A one-dimensional cluster A₂BC with contact forces

The real line holds two bosons A of mass 5, one particle B of mass 9 and one particle C of mass 9. H = Σpᵢ²/2mᵢ + Σgᵢⱼδ(xᵢ − xⱼ) over six pairs (ħ = 1), where g(AA) = −1, g(AB) = −1, g(AC) = 0 and g(BC) = −1. Is A₂BC stable, and where is the bottom E of its spectrum?

Decimal bounds, including those on the margin of stability, are rounded outwards (lower ones down, upper ones up). Percentages come from the printed bounds.

A pair of reduced mass μ has the cusp exp(−κ|x|), with κ = −μg: κ(AA) = 1 × 5/2 = 5/2, κ(AB) = 1 × 45/14 = 45/14, κ(AC) = 0 × 45/14 = 0 and κ(BC) = 1 × 9/2 = 9/2. So A₂ is bound at −½ × 5/2 × 1 = −5/4, AB is bound at −½ × 45/14 × 1 = −45/28 and BC is bound at −½ × 9/2 × 1 = −9/4.

Hall–Post: the internal kinetic energy is the sum of the pairs' relative ones with weights (mᵢ + mⱼ)/28, and each weight divides that pair's energy. That gives E ≥ −(5/4)/(5/14) − 2 × (45/28)/(1/2) − (9/4)/(9/14) = −94/7 ≥ −13.4286.

Barta: E is at least the least Hψ/ψ of any positive ψ. The product ψ of the six cusps cancels every δ, and decays in each gap at the rate a = Σκ of the pairs spanning it. With vᵢ = −∂ᵢ ln ψ/mᵢ, the six orderings up to reflection have
ordering | a | v | Hψ/ψ = −Σ½mv² | probability
AABC | 40/7, 45/7, 9/2 | −8/7, −1/7, 3/14, 1/2 | −160/49 − 5/98 − 81/392 − 9/8 = −911/196 | 0.3200
AACB | 40/7, 45/7, 153/14 | −8/7, −1/7, −1/2, 17/14 | −160/49 − 5/98 − 9/8 − 2601/392 = −2171/196 | 0.1318
ABAC | 40/7, 143/14, 9/2 | −8/7, −1/2, 8/7, 1/2 | −160/49 − 9/8 − 160/49 − 9/8 = −1721/196 | 0.2014
ABCA | 40/7, 143/14, 40/7 | −8/7, −1/2, 1/2, 8/7 | −160/49 − 9/8 − 9/8 − 160/49 = −1721/196 | 0.1586
ACAB | 40/7, 143/14, 153/14 | −8/7, −1/2, −1/7, 17/14 | −160/49 − 9/8 − 5/98 − 2601/392 = −2171/196 | 0.0829
BAAC | 153/14, 143/14, 9/2 | −17/14, 1/7, 8/7, 1/2 | −2601/392 − 5/98 − 160/49 − 9/8 = −2171/196 | 0.1053
The least value, in AACB, ACAB and BAAC, proves E ≥ −2171/196 ≥ −11.0766. The probabilities go as 1/Πa, and averaging with their unrounded values gives E ≤ −1147/140 ≤ −8.1928.

The v need not be a gradient. Squaring ∂ᵢ + mᵢvᵢ proves E ≥ −max Σ½mv² whenever the separation speeds of two neighbours, before and after their exchange, add up to at least −2g: 2 for AA, 2 for AB, 0 for AC and 2 for BC. The optimum rounds to this, with v reversed and negated in mirror images.
ordering | v | Σ½mv²
AABC | −1.41, −0.41, 0.21, 0.81 | 8.5414
AACB | −1.1, −0.1, −0.36, 1.04 | 8.5004
ABAC | −1.29, −0.37, 1.01, 0.53 | 8.5906
ABCA | −1.2, −0.45, 0.55, 1.03 | 8.52475
ACAB | −1, −0.43, −0.17, 1.08 | 8.6531
BAAC | −1.05, 0.03, 1.03, 0.46 | 8.56795
In AABC, for instance, AA has 2 × 1 = 2, AB has 0.62 + 1.38 = 2 with ABAC and BC has 0.6 + 1.4 = 2 with AACB. Hence E ≥ −8.6531.

For an upper bound, let the rate in a gap depend freely on the two groups that it separates: a = 6 for A–ABC, 10.2 for B–A₂C, 5.5 for C–A₂B, 7.5 for A₂–BC and 10.1 for AB–AC.
ordering | probability | v | Σ½mv² | contacts Σga
AABC | 0.2632 | −1.2, −0.3, 2/9, 11/18 | 5.728 | −6 − 7.5 − 5.5 = −19
AACB | 0.1419 | −1.2, −0.3, −0.3, 17/15 | 10.01 | −6 − 10.2 = −16.2
ABAC | 0.1954 | −1.2, −41/90, 0.92, 11/18 | 8.330 | −6 − 10.1 = −16.1
ABCA | 0.1791 | −1.2, −41/90, 41/90, 1.2 | 9.068 | −6 − 10.1 = −16.1
ACAB | 0.1054 | −1.2, −41/90, −0.02, 17/15 | 10.31 | −10.2
BAAC | 0.1150 | −17/15, 0.02, 0.92, 11/18 | 9.578 | −10.2 − 10.1 = −20.3
The unrounded entries give E ≤ −8.3701, and sums of 3, 8 and 24 such functions, with identical particles told apart and then symmetrized, give −8.4009, −8.4304 and −8.4432 (1.5 s).

Against E ≤ −8.4432, relative gaps are 59% for Hall–Post, 31% for Barta and 1.4% for the unrounded v, whose bound is −8.5574 (20 ms). Uncertified, the optimum's multipliers (and the trial state) give probability 0.211 (0.242) to AABC, 0.197 (0.192) to ABAC and 0.181 (0.185) to ABCA, the trial state's three likeliest orderings, while ⟨δ⟩ is 3.65 (3.64) for AA, 4.29 (4.25) for AB, 2.49 (2.67) for AC and 4.88 (4.76) for BC.

The same bound on the fragments gives thresholds of at least −5.9518 for C + A₂B, at least −4.0419 for A + ABC, −7/2 for A₂ + BC, −45/28 for AB + AC and at least −1.2501 for B + A₂C. So A₂BC is stable, by at least 2.4914, or about 30% of |E|.